A lower bound from overlapping impurity models for an 11-site piece of the triangular lattice in the Hubbard model

The sites, with one orbital each, lie on a triangular grid:

     1
   2   3       4   5
 6   7   8   9  10
              11

The 17 nearest-neighbour bonds are 1–2–3, 4–5, 6–7–8–9–10–11, 1–3, 2–6, 2–7, 3–7, 3–8, 4–9, 4–10, 5–10 and 9–11. The Hamiltonian is H = −t Σ hᵢⱼ + U Σ nᵢ↑nᵢ↓, where hᵢⱼ = Σσ (c†ᵢσ cⱼσ + h.c.) hops along a bond. Here t = 1 and U = 3, so energies are in units of t.

We bound E₀, the lowest energy of this finite lattice model with six electrons, by writing H as small impurity models plus free electrons.

Bounds are rounded outwards (lower ones down, upper ones up, after a tiny safety margin that can shift even round values). Gaps and their percentages come from the printed numbers.

The one-electron levels are −3.325, −2.935, −0.953, −0.618, −0.441, 0.463, 1.154, 1.473, 1.503, 1.618 and 2.062, so six free electrons close a shell below a gap of 0.335. The best determinant found, with Sᶻ = 1, gives −12.044 and a Lanczos vector of spin 0 over 27,225 determinants gives E₀ ≤ −12.489. The difference, 0.445, serves as the correlation energy.

Let P be the spin-summed density matrix of free electrons at a temperature τ. For τ = 0.1, the best of seven tried for single sites, the chemical potential is −0.80 and the occupations, each rounded from its full value, are over 1.99 (×2), 1.66, 0.29, 0.06 and under 0.01 (×6). In P, site i is tied to just one other orbital, its bath fᵢ ∝ Σ Pᵢⱼcⱼ over j ≠ i. Since 3n↑n↓ = 1.5(n − 1)² + 1.5(n − 1), we take from H, for each site, the two-orbital piece 1.5(nᵢ − 1)² − vΣσ(c†ᵢσfᵢσ + h.c.) + a(nᵢ − 1) + b(Σσ f†ᵢσfᵢσ − 1), with fᵢ normalized. What remains has no interaction, and the lowest energies of all the parts add up to a lower bound, although the fᵢ overlap. A piece's lowest energy is taken over all electron numbers. Below, fᵢ is row i of 100P, rounded and without its smallest entries, for the first of the equivalent sites; v, a and b are tuned; and the slack is the piece's mean in the symmetry-averaged trial state less its bound.

sites | fᵢ ∝ | v | a | b | energy ≥ | slack
1, 6 | 43c₂ + 32c₃ + 19c₇ + 18c₆ + 13c₅ − 13c₉ − 10c₁₁ + 6c₄ − 5c₈ | 0 | 1.5 | 0 | −0.0001 | 0.031
2 | 43c₁ + 43c₃ + 43c₆ + 43c₇ + 17c₅ − 17c₉ − 13c₁₁ + 7c₄ | 0.36 | 1.57 | 0.19 | −0.4970 | 0.077
3, 7 | 45c₇ + 43c₂ + 39c₈ + 32c₁ + 19c₆ + 11c₉ − 9c₅ − 6c₄ − 5c₁₀ | 0.38 | 1.46 | −0.12 | −0.6165 | 0.065
4 | 56c₁₀ + 51c₅ + 29c₉ + 22c₁₁ − 11c₈ + 7c₂ + 6c₁ − 6c₃ + 6c₆ − 6c₇ | 0.23 | 1.54 | 0.11 | −0.3107 | 0.083
5 | 51c₄ + 48c₁₀ − 32c₈ + 17c₂ + 13c₁ + 13c₆ − 9c₃ − 9c₇ + 7c₁₁ + 6c₉ | 0.06 | 1.49 | 0.03 | −0.0733 | 0.117
8 | 50c₉ + 39c₃ + 39c₇ − 32c₅ + 27c₁₁ − 11c₄ − 5c₁ − 5c₆ | 0.1 | 1.47 | 0.05 | −0.1178 | 0.139
9 | 50c₈ + 46c₁₁ + 44c₁₀ + 29c₄ − 17c₂ − 13c₁ − 13c₆ + 11c₃ + 11c₇ + 6c₅ | 0.63 | 1.79 | 0.38 | −0.9667 | 0.066
10 | 56c₄ + 48c₅ + 44c₉ + 32c₁₁ − 5c₃ − 5c₇ | 0.73 | 2 | 0.43 | −1.1962 | 0.039
11 | 46c₉ + 32c₁₀ + 27c₈ + 22c₄ − 13c₂ − 10c₁ − 10c₆ + 7c₅ | 0 | 1.5 | 0 | −0.0001 | 0.063

The 11 pieces add up to at least −4.395. H's one-body matrix less theirs has eigenvalues e = −4.095, −3.702, −2.185, −2.172, −2.171, −1.929, −0.792, −0.594, −0.397, −0.158 and −0.034, and the remainder is Σ e(n − 1) over those orbitals, plus (U/2)(6 − 11) = −7.5. With 6 electrons Σ e(n − 1) is at least −1.735, so E₀ ≥ −7.5 − 1.735 − 4.395 = −13.63. The 11 pieces' slacks add up to 0.776, which is 68% of the 1.141 between this and the upper bound. The pieces take so much hopping that the gap at the Fermi level shrinks from 0.335 to 0.013 in the remainder.

With P unrounded, τ sets how far the baths reach. A piece can also be a bond with its baths (orthogonalized to it and each other), any one-body terms and tuned shares of U. Each bound is found and verified in about 0.2 s for sites and 2.0 s for bonds, and gaps are shares of the correlation energy.

τ | neighbours' share of Σ Pᵢⱼ², i ≠ j | E₀ ≥ from 11 sites | gap | E₀ ≥ from 17 bonds | gap
0.1 | 84% | −13.600 | 250% | −13.005 | 116%
0.2 | 91% | −13.613 | 253% | −13.029 | 121%
0.3 | 94% | −13.657 | 262% | −13.022 | 120%
0.5 | 95% | −13.742 | 282% | −13.030 | 122%
0.7 | 96% | −13.783 | 291% | −13.029 | 121%
1 | 97% | −13.811 | 297% | −13.038 | 123%
2 | 99% | −13.827 | 301% | −13.091 | 135%

Without baths, the bounds and gaps are −14.428 (436%) for sites, −14.219 (389%) for bonds, −13.806 (296%) for triples and −13.331 (189%) for connected sets of four. At best, −13.005 ≤ E₀ ≤ −12.489. At other U, the best of those temperatures give:

U | best determinant | E₀ ≤ | τ | E₀ ≥ from sites | gap | τ | E₀ ≥ from bonds | gap
0.5 | −13.9779 | −14.0005 | 0.1 | −14.1070 | 471% | 0.1 | −14.0335 | 146%
1 | −13.534 | −13.622 | 0.1 | −13.917 | 335% | 0.1 | −13.729 | 122%
2 | −12.707 | −12.990 | 0.1 | −13.718 | 257% | 0.1 | −13.294 | 107%
4 | −11.407 | −12.110 | 0.1 | −13.515 | 200% | 0.7 | −12.792 | 97%
8 | −9.332 | −11.161 | 0.3 | −13.297 | 117% | 1 | −12.216 | 58%